Zero-energy scattering off a soft barrier

In three dimensions H = −∇² + V (ħ²/2m = 1), with V = 6 − 24r + 24r² for r < 1 and V = 0 beyond. The regular zero-energy solution with ℓ = 0 has the radial part 1 − a/r outside. Enclose a.

Bounds are rounded outwards (lower ones down, upper ones up). Gaps and percentages come from the rounded numbers as printed.

Write that part as f. Then f + Kf = 1, where K takes each rⁿ in Vf to (n + 3 − rⁿ⁺²)/((n + 2)(n + 3)). K is positive for the product (f, g) = ∫Vfg r²dr, and a = (1, (1 + K)⁻¹1). The Born terms are mₖ = (1, Kᵏ1).

m₀ = (1, 1) = 2 − 6 + 24/5 = 4/5. As K ≥ 0, a ≤ 4/5 = 0.8.

K1 = 1 − r² + 2r³ − 6r⁴/5, so m₁ = (1, K1) = 2 − 6 + 18/5 + 6 − 396/35 + 48/5 − 16/5 = 24/35. Schwinger's a ≥ 2(1, g) − (g, (1 + K)g) with constant g gives a ≥ m₀²/(m₀ + m₁) = (4/5)²/(52/35) = 28/65 > 0.430769.

m₂ = (K1, K1) = 2 − 6 + 12/5 + 12 − 762/35 + 66/5 + 56/5 − 696/25 + 6936/275 − 312/25 + 864/325 = 14736/25025. The same step on m₀ − a = (1, K(1 + K)⁻¹1) gives a ≤ m₀ − m₁²/(m₁ + m₂) = 4/5 − (24/35)²/(31896/25025) = 6684/15505 < 0.431087.

So 0.430769 ≤ a ≤ 0.431087, a gap of 0.074% of a itself. Numerically (uncertified) a ≈ 0.4310737. On the same scale the lower bound misses it by 0.071%, and the upper bounds 0.800000 and 0.431087 by 86% and 0.0031%. The partial sums of the Born series Σ(−1)ᵏmₖ are 0.800, 0.114 and 0.703.